The dipole moment μ_y of acrylonitrile from energy bounds alone

Acrylonitrile, C₃H₃N, is the planar all-trans zigzag CH₂–CH(CN), numbered 1 to 2 in that order, with C3–N4 on C2. Its chain bonds lie in the yz plane at ±30° to +y, with the even atoms towards +z, and all its angles are 120° (180° at a triple bond), with the zigzag continued by the CN on C2. It has C1–C2 = 1.34, C2–C3 = 1.43, C3–N4 = 1.16 and C–H = 1.09 Å. Ĥ is the Coulomb Hamiltonian of 4 π electrons (24 more are frozen) in 4 orbitals: π₁² π₂² of Hartree–Fock (RHF) in cc-pVDZ, and the 2 virtual π combinations closest to the STO-3G space. Its rounded integrals define a finite-basis problem, not the continuum one. Energies are in mEh, with totals counted from E(RHF) = −169.780 Eh. The Fock levels are π₁ −516 (40% on C3), π₂ −393 (36% on C1), π₃ 186 (46% on C1) and π₄ 403 (42% on C3). Percentages are uncertified weights of orbitals on atoms and, below, of vectors in excitations i → a of the RHF determinant (only the largest are listed).

ψ is the lowest of 20 ¹A′ states (in Cs), and A is the dipole moment μ_y, Σqy over all charges q, about the centre of nuclear charge (in D). Operators are projected on these states. Enclose ⟨A⟩ in ψ from the concavity of the lowest energy of Ĥ + λA, using a sharp floor under the second level and these trial states, found anew at each λ in fixed orbitals: Ritz vectors in the Hartree–Fock determinant's Krylov spaces. Bounds are rounded outwards. Widths are taken from the printed bounds; other table entries, intermediate steps and diagnostics use unrounded values.

As exceptions, the worked example's bounds on ⟨A⟩, its δ, each λ* and ratios quoted in the text come from the printed numbers. The Ritz bound U is rounded up, and Temple's L down.

Shell by shell, RHF gives −0.317 (frozen electrons) − 2×2.990 (π₁) + 2×1.203 (π₂) ≈ −3.89. A's spectrum lies between A₋ = −25 and A₊ = 19.9. With ψ as a trial state, the lowest ¹A′ level of Ĥ + λ(A + 3.9) obeys E₀(λ) ≤ E₀(0) + λ(⟨A⟩ + 3.9). So ⟨A⟩ is enclosed by a Ritz bound U ≥ E₀(0) and Temple's L = E − σ²/(β − E) ≤ E₀(±λ), where E and σ are a trial state's mean energy and spread. β is the second level (at λ = 0, 29% π₁ → π₃) rounded down, and is proved by an untimed Cholesky factorization after lifting the lowest state. λ is in mEh per D.

Krylov 4 (4 functions) has U = −51.955. At λ = 2, L = −51.4933 − 7.6147²/(342 + 51.4933) ≈ −51.641, so ⟨A⟩ ≥ −3.9 + (−51.641 + 51.955)/2 ≈ −3.75. At λ = −2, L = −52.8315 − 8.5516²/(332 + 52.8315) ≈ −53.022, so ⟨A⟩ ≤ −3.9 + (−51.955 + 53.022)/2 ≈ −3.36.
λ | E | σ | β | L | ⟨A⟩
−10 | −60.382 | 12.2 | 302 | −60.793 | ≤ −3.01
−5 | −54.909 | 9.56 | 322 | −55.152 | ≤ −3.26
−2 | −52.831 | 8.55 | 332 | −53.022 | ≤ −3.36
−1 | −52.342 | 8.28 | 335 | −52.520 | ≤ −3.33
−0.5 | −52.136 | 8.16 | 336 | −52.308 | ≤ −3.19
0 | −51.956 | 8.04 | 337 | −52.122 | –
0.5 | −51.801 | 7.92 | 339 | −51.962 | ≥ −3.92
1 | −51.672 | 7.82 | 340 | −51.829 | ≥ −3.78
2 | −51.493 | 7.61 | 342 | −51.641 | ≥ −3.75
5 | −51.590 | 7.19 | 349 | −51.719 | ≥ −3.86
10 | −53.919 | 7.99 | 338 | −54.082 | ≥ −4.12

Summed over excited states, the uncertified curvature −E₀″(0) is χ = 2×1.43²/390 (29% π₁ → π₃) + 2×4.29²/430 (84% π₂ → π₃) + 2×1.21²/573 (42% π₁ → π₃) + … ≈ 0.104. If the uncertainty δ = U − L(0) = 0.167 and χ stayed constant, ±λ would give a width of 2δ/λ + χλ, which is least, 0.37, at λ* = √(0.334/0.104) ≈ 1.8. Of the actual 0.39, rounding aside, about 55% comes from curvature, 25% from the error of U and the rest from the errors of L. Upper bounds E cannot replace L: doing so at λ = ±0.05 would claim [−3.5675, −3.5624], and miss the true −3.5577.

For each trial space, trying round λ in a range set by λ*, the excitation gap and A's spread, and with the width in units of 0.333, the distance from RHF's −3.891 to the uncertified true −3.558:
trial | dimension | ms each | δ | λ* | best λ tried | lower | upper | width
RHF | 1 | <0.1 | 130 | 50 | ±20 | −15 | 8 | 69
Krylov 2 | 2 | 0.1 | 12 | 15 | ±10 | −5.3 | −1.5 | 11
Krylov 4 | 4 | 0.2 | 0.17 | 1.8 | ±2 | −3.75 | −3.36 | 1.2
Krylov 6 | 6 | 0.3 | 0.0073 | 0.37 | ±0.5 | −3.599 | −3.517 | 0.25
Krylov 8 | 8 | 0.5 | 4.8×10⁻⁵ | 0.030 | ±0.02 | −3.5612 | −3.5542 | 0.021

From Krylov 4 to Krylov 8, δ shrinks 3500-fold and the width 56-fold. The RHF value, −3.89051, is first excluded by Krylov 4, and Krylov 8 proves that correlation in this space raises ⟨A⟩ by 0.3293 to 0.3364 D. ⟨A⟩ is negative, as Krylov 2 is the first to prove. Of the uncertified shift, 0.333, changes of occupation (chiefly π₁ −0.050, π₂ −0.080, π₃ +0.085 and π₄ +0.046) supply 0.117. The other 0.216 is off-diagonal, A_pq times the density matrix, with its largest term from π₂–π₃ (2×3.94×0.0273 ≈ 0.22).

Varying C3–N4, with new orbitals but λ kept near its best value above, Krylov 8 gives:
C3–N4 | RHF value | β − U | δ | λ | lower | upper
1.00 Å | −3.5 | 448 | 3.6×10⁻⁵ | ±0.02 | −3.2951 | −3.2897
1.16 Å | −3.89 | 389 | 4.8×10⁻⁵ | ±0.02 | −3.5612 | −3.5542
1.30 Å | −4.23 | 324 | 0.00023 | ±0.05 | −3.701 | −3.685
1.40 Å | −4.49 | 288 | 0.00087 | ±0.1 | −3.716 | −3.684

So ⟨A⟩ falls at each step up to 1.30 Å.